Exactly solvable pieces for the SU(3) Heisenberg model on the frustrated bilayer breathing kagome lattice, J = (2/3, 1, 1, 1/4, 1/2)

SU(3) spins, each with three colours, sit on the infinite frustrated bilayer breathing kagome lattice. Its 2D cell has six sites (A1 to A6), and A4(0,−1) is A4 shifted by (0,−1) cells. Each cell's 27 bonds form five symmetry classes:
class 1, J₁ = 2/3: A1–A4, A1–A5, A2–A3, A2–A6, A3–A6, A4–A5 (in a layer, making triangles)
class 2, J₂ = 1: A1–A4(0,−1), A1–A5(1,−1), A2–A3(0,−1), A2–A6(1,−1), A3–A6(1,0), A4–A5(1,0) (in a layer, making triangles)
class 3, J₃ = 1: A1–A2, A3–A4, A5–A6 (rungs, making dimers)
class 4, J₄ = 1/4: A1–A3, A1–A6, A2–A4, A2–A5, A3–A5, A4–A6 (diagonals between the layers, making hexagons)
class 5, J₅ = 1/2: A1–A3(0,−1), A1–A6(1,−1), A2–A4(0,−1), A2–A5(1,−1), A3–A5(1,0), A4–A6(1,0) (diagonals between the layers, making hexagons)
H = Σ J Pᵢⱼ counts each bond once, and Pᵢⱼ swaps two sites' colours. Bound the ground-state energy per site, e.

Decimal bounds are rounded outwards (lower ones down, upper ones up). Gaps and percentages come from the printed numbers.

Let pₖ be the mean of ⟨P⟩ over class k. The classes have 1, 1, 1/2, 1 and 1 bonds per site, so e = (2/3)p₁ + p₂ + (1/2)p₃ + (1/4)p₄ + (1/2)p₅. An operator inequality on a small piece, averaged over its symmetry copies, constrains p₁, p₂, p₃, p₄ and p₅ in any state. Minimizing e under such constraints gives a lower bound. A piece's sites are numbered as listed. The sum C of all swaps within a set equals Σ (column − row) over the boxes of its Young diagram, which has at most three rows, and subsets' diagrams combine by the Littlewood–Richardson rule. Diagrams are given by row lengths, in the order of the C terms.

Single bonds allow −1 ≤ p₁, p₂, p₃, p₄, p₅ ≤ 1, so e ≥ −35/12, with the optimum p = (−1, −1, −1, −1, −1).

Stars.
(a) On the five-arm star {A1, A2, A4, A5, A4(0,−1), A5(1,−1)}, P₁₂+P₁₃+P₁₄+P₁₅+P₁₆ = C(1…6) − C(2…6) has minimum −2, at [3,2,1] [3,2] (C = 0, 2) and [4,1,1] [4,1] (C = 3, 5), and next −1, for example at [2³] [2,2,1] (C = −3, −2). Its bonds 1–3, 1–4 (class 1), 1–5, 1–6 (class 2) and 1–2 (class 3) give 2p₁ + 2p₂ + p₃ ≥ −2, which the last optimum's −5 violates.
(b) The five-arm star {A1, A2, A3(0,−1), A4(0,−1), A5(1,−1), A6(1,−1)} has the levels of (a). Its bonds 1–4, 1–5 (class 2), 1–2 (class 3) and 1–3, 1–6 (class 5) give 2p₂ + p₃ + 2p₅ ≥ −2, which the last optimum's −5 violates.
(c) On the seven-arm star {A1, A2, A3, A4, A5, A6, A4(0,−1), A5(1,−1)}, P₁₂+P₁₃+P₁₄+P₁₅+P₁₆+P₁₇+P₁₈ = C(1…8) − C(2…8) has minimum −2, at [4,3,1] [4,3] (C = 4, 6), [5,2,1] [5,2] (C = 7, 9) and [6,1,1] [6,1] (C = 12, 14), and next −1. Its bonds 1–4, 1–5 (class 1), 1–7, 1–8 (class 2), 1–2 (class 3) and 1–3, 1–6 (class 4) give 2p₁ + 2p₂ + p₃ + 2p₄ ≥ −2, which the last optimum's −7 violates.
(d) The seven-arm star {A1, A2, A4, A5, A3(0,−1), A4(0,−1), A5(1,−1), A6(1,−1)} has the levels of (c). Its bonds 1–3, 1–4 (class 1), 1–6, 1–7 (class 2), 1–2 (class 3) and 1–5, 1–8 (class 5) give 2p₁ + 2p₂ + p₃ + 2p₅ ≥ −2, which the last optimum's −7 violates.
By (a), (b), (c) and (d), e = (1/8)(2p₁ + 2p₂ + p₃) + (1/6)(2p₂ + p₃ + 2p₅) + (1/8)(2p₁ + 2p₂ + p₃ + 2p₄) + (1/12)(2p₁ + 2p₂ + p₃ + 2p₅) ≥ −1/4 − 1/3 − 1/4 − 1/6 = −1, now at p = (0, −1/2, −1, 0, 0).

Simplices.
(e) On the 5-site simplex {A1, A2, A3(0,−1), A4(0,−1), A6(1,−1)}, P₁₂+P₁₃+P₁₄+P₁₅+P₂₃+P₂₄+P₂₅+P₃₄+P₃₅+P₄₅ = C(1…5) has minimum −2, at [2,2,1], and next 0, at [3,1,1]. Its bonds 1–4, 2–3, 2–5, 3–5 (class 2), 1–2, 3–4 (class 3) and 1–3, 1–5, 2–4, 4–5 (class 5) give 4p₂ + 2p₃ + 4p₅ ≥ −2, which the last optimum's −4 violates.
By (a), (c), (d) and (e), e = (1/8)(2p₁ + 2p₂ + p₃) + (1/8)(2p₁ + 2p₂ + p₃ + 2p₄) + (1/12)(2p₁ + 2p₂ + p₃ + 2p₅) + (1/12)(4p₂ + 2p₃ + 4p₅) ≥ −1/4 − 1/4 − 1/6 − 1/6 = −5/6, now at p = (−1/2, −1/2, 0, 0, 0).

Complete multipartite pieces gain nothing, as p = (−1/2, −1/2, 0, 0, 0) still satisfies all 38 inequalities kept for these pieces, which aren't listed here.

Pieces with weighted inner bonds.
(f) On the 8-site piece {A1, A2, A4(0,−1), A5(1,−1), A3, A4, A5, A6}, 5(P₁₂+P₁₃+P₁₄+P₁₅+P₁₆+P₁₇+P₁₈) + P₂₃+P₂₄+P₂₅+P₂₆+P₂₇+P₂₈+P₃₄+P₅₆+P₅₇+P₅₈+P₆₇+P₆₈+P₇₈ = 5C(1…8) − 4C(2…8) − C(3…8) + C(5…8) + C(3,4) has minimum −8, at [3,3,2] [3,3,1] [3,3] [2,2] [1,1] (C = 0, 1, 3, 0, −1), [4,3,1] [4,3] [3,3] [2,2] [1,1] (C = 4, 6, 3, 0, −1), [4,3,1] [4,3] [4,2] [3,1] [1,1] (C = 4, 6, 5, 2, −1) and others, and next −7. Its six class-1, three class-2, three class-3, six class-4 and two class-5 bonds, counted with their weights, give 14p₁ + 11p₂ + 7p₃ + 14p₄ + 2p₅ ≥ −8, which the last optimum's −25/2 violates.
(g) The 8-site piece {A1, A2, A4, A5, A3(0,−1), A4(0,−1), A5(1,−1), A6(1,−1)} has the levels of (f). Its three class-1, six class-2, three class-3, two class-4 and six class-5 bonds, counted with their weights, give 11p₁ + 14p₂ + 7p₃ + 2p₄ + 14p₅ ≥ −8, which the last optimum's −25/2 violates.
The new optimum also rests on a piece of an earlier kind.
(h) On the four-arm star {A1, A4, A5, A4(0,−1), A5(1,−1)}, P₁₂+P₁₃+P₁₄+P₁₅ = C(1…5) − C(2…5) has minimum −2, at [2,2,1] [2,2] (C = −2, 0) and [3,1,1] [3,1] (C = 0, 2), and next −1, at [4,1] [4] (C = 5, 6). Its bonds 1–2, 1–3 (class 1) and 1–4, 1–5 (class 2) give 2p₁ + 2p₂ ≥ −2, which the last optimum's −2 just meets.
By (h), (a), (e), (f) and (g), e = (29/1152)(2p₁ + 2p₂) + (43/288)(2p₁ + 2p₂ + p₃) + (13/144)(4p₂ + 2p₃ + 4p₅) + (29/1728)(14p₁ + 11p₂ + 7p₃ + 14p₄ + 2p₅) + (13/1728)(11p₁ + 14p₂ + 7p₃ + 2p₄ + 14p₅) ≥ −29/576 − 43/144 − 13/72 − 29/216 − 13/216 = −139/192, now at p = (−1/8, −7/8, 0, 3/16, 3/8).

Trial states give upper bounds.
A group of n sites, antisymmetrized in n colours, has P = −1 inside. Between groups of n and m sites with s colours in common, ⟨P⟩ = s/(nm).
Colour {A1, A2} with 1,2, {A3, A4} with 2,3, {A5, A6} with 1,3, {A1(0,1), A2(0,1)} with 1,3, {A3(0,1), A4(0,1)} with 1,2, {A5(0,1), A6(0,1)} with 2,3, {A1(0,2), A2(0,2)} with 2,3, {A3(0,2), A4(0,2)} with 1,3 and {A5(0,2), A6(0,2)} with 1,2, and repeat by (1,1) and (1,−2). Then p₁ = 1/4, p₂ = 1/4, p₃ = −1, p₄ = 1/4 and p₅ = 1/4, so e ≤ 5/48 < 0.1042.
Colour {A1, A4(0,−1), A5(1,−1)} with 1,2,3 and {A2, A3(0,−1), A6(1,−1)} with 1,2,3, and repeat in every cell. Then p₁ = 1/3, p₂ = −1, p₃ = 1/3, p₄ = 1/3 and p₅ = 1/3, so e ≤ −13/36 < −0.3611.
Random colours have e = 35/36, and the second state gains 4/3 on that.

Each row keeps the pieces above it, except in the last column. Gaps run from the exact fractions above to the −13/36 of the second state, relative to that gain.
pieces added | inequalities kept for these pieces (the strongest for each left side) | e ≥ | gap | e ≥ from these and single bonds
single bonds | 10 | −2.9167 | 192% | −2.9167
stars | 80 | −1.0000 | 48% | −1.0000
simplices | 12 | −0.8334 | 35% | −1.4167
complete multipartite pieces | 38 | −0.8334 | 35% | −1.2917
pieces with weighted inner bonds | 866 | −0.7240 | 27% | −0.7343
The last column also rests on:
  2p₁ + 2p₃ + 2p₄ ≥ −2, from equal weights on the tetrahedron {A1, A2, A3, A4}
  2p₁ + 2p₃ ≥ −2, from equal weights on the square {A1, A3, A2, A4} (opposite corners first)
  4p₂ + 3p₃ + 2p₅ ≥ −3, from equal weights on the complete bipartite graph of 3 + 3 sites {A1, A3(0,−1), A5(1,−1), A2, A4(0,−1), A6(1,−1)}
  4p₁ + 4p₂ + 4p₄ + 4p₅ ≥ −4, from equal weights on the complete bipartite graph of 2 + 8 sites {A1, A2, A3, A4, A5, A6, A3(0,−1), A4(0,−1), A5(1,−1), A6(1,−1)}
  10p₂ + 6p₃ + 8p₅ ≥ −6, from weights 3 (1–2, 1–3, 1–4, 1–5, 2–3, 2–4, 2–5) and 1 (3–4, 3–5, 4–5) on the 5-site simplex {A1, A3(0,−1), A2, A4(0,−1), A5(1,−1)}
  6p₂ + 3p₃ + 6p₅ ≥ −3, from weights 2 (4–5, 4–6, 5–6) and 1 (1–4, 1–5, 1–6, 2–4, 2–5, 2–6, 3–4, 3–5, 3–6) on the 6-site piece {A1, A2, A3(0,−1), A4(0,−1), A5(1,−1), A6(1,−1)}
  9p₁ + 9p₂ + 4p₃ + 2p₄ + 2p₅ ≥ −8, from weights 4 (1–2, 1–3, 1–4, 1–5, 1–6) and 1 (2–3, 2–4, 2–5, 2–6, 3–4, 5–6) on the 6-site piece {A1, A2, A4, A5, A4(0,−1), A5(1,−1)}
  for simplices, e = (5/12)p₁ + (1/2)p₂ + (1/8)(2p₁ + 2p₃ + 2p₄) + (1/8)(4p₂ + 2p₃ + 4p₅) ≥ −5/12 − 1/2 − 1/4 − 1/4 = −17/12
  for complete multipartite pieces, e = (7/24)p₁ + (1/4)p₂ + (1/16)(2p₁ + 2p₃) + (1/8)(4p₂ + 3p₃ + 2p₅) + (1/16)(4p₁ + 4p₂ + 4p₄ + 4p₅) ≥ −7/24 − 1/4 − 1/8 − 3/8 − 1/4 = −31/24
  for pieces with weighted inner bonds, e = (53/3936)(10p₂ + 6p₃ + 8p₅) + (107/2952)(6p₂ + 3p₃ + 6p₅) + (109/1968)(9p₁ + 9p₂ + 4p₃ + 2p₄ + 2p₅) + (7/738)(14p₁ + 11p₂ + 7p₃ + 14p₄ + 2p₅) + (19/5904)(11p₁ + 14p₂ + 7p₃ + 2p₄ + 14p₅) ≥ −53/656 − 107/984 − 109/246 − 28/369 − 19/738 = −1445/1968
Of the inequalities kept in all rows together, 981 aren't printed above, as no bound in the table needs them.

So −0.7240 ≤ e ≤ −0.3611. The second state leaves slack 2/3 in (h), 1 in (a), 0 in (e), 28/3 in (f) and 16/3 in (g). Multiplied by 29/1152, 43/288, 13/144, 29/1728 and 13/1728, that is 5%, 41%, 0%, 43% and 11% of the gap of 209/576. With e ≤ −13/36, single bonds and the lettered inequalities force p₂ ≤ 0.778; p₄ ≥ −0.791; p₅ ≥ −0.578.

With unweighted pieces alone, the bound depends on the number of colours as follows:
colours | inequalities that decide | e ≥
2 | 3p₂ ≥ 0 (triangle); 3p₁ ≥ 0 (triangle); p₁ + p₃ + p₄ ≥ 0 (triangle); 4p₂ + 2p₃ + 4p₅ ≥ 2 (5-site simplex) | 1/4
3 | 2p₁ + 2p₂ + p₃ ≥ −2 (five-arm star); 2p₁ + 2p₂ + p₃ + 2p₄ ≥ −2 (seven-arm star); 2p₁ + 2p₂ + p₃ + 2p₅ ≥ −2 (seven-arm star); 4p₂ + 2p₃ + 4p₅ ≥ −2 (5-site simplex) | −5/6
4 | 2p₁ + 2p₂ + p₃ ≥ −3 (five-arm star); 2p₁ + 2p₂ + p₃ + 2p₄ ≥ −3 (seven-arm star); 2p₁ + 2p₂ + p₃ + 2p₅ ≥ −3 (seven-arm star); 6p₂ + 3p₃ + 6p₅ ≥ −5 (6-site simplex) | −23/18
5 | p₂ ≥ −1 (bond); 2p₁ + 2p₂ + p₃ ≥ −4 (five-arm star); 2p₁ + 2p₂ + p₃ + 2p₄ ≥ −4 (seven-arm star); 2p₁ + 2p₂ + p₃ + 2p₅ ≥ −4 (seven-arm star); 4p₂ + 3p₃ + 2p₅ ≥ −6 (complete bipartite graph of 3 + 3 sites) | −16/9
6 | p₂ ≥ −1 (bond); p₃ ≥ −1 (bond); 2p₁ + 2p₂ + p₃ + 2p₄ ≥ −5 (seven-arm star); 2p₁ + 2p₂ + p₃ + 2p₅ ≥ −5 (seven-arm star); 2p₁ + 2p₂ + p₃ + 2p₄ + 2p₅ ≥ −5 (nine-arm star) | −13/6
8 | p₁ ≥ −1 (bond); p₂ ≥ −1 (bond); p₃ ≥ −1 (bond); p₅ ≥ −1 (bond); 2p₁ + 2p₂ + p₃ + 2p₄ + 2p₅ ≥ −7 (nine-arm star) | −8/3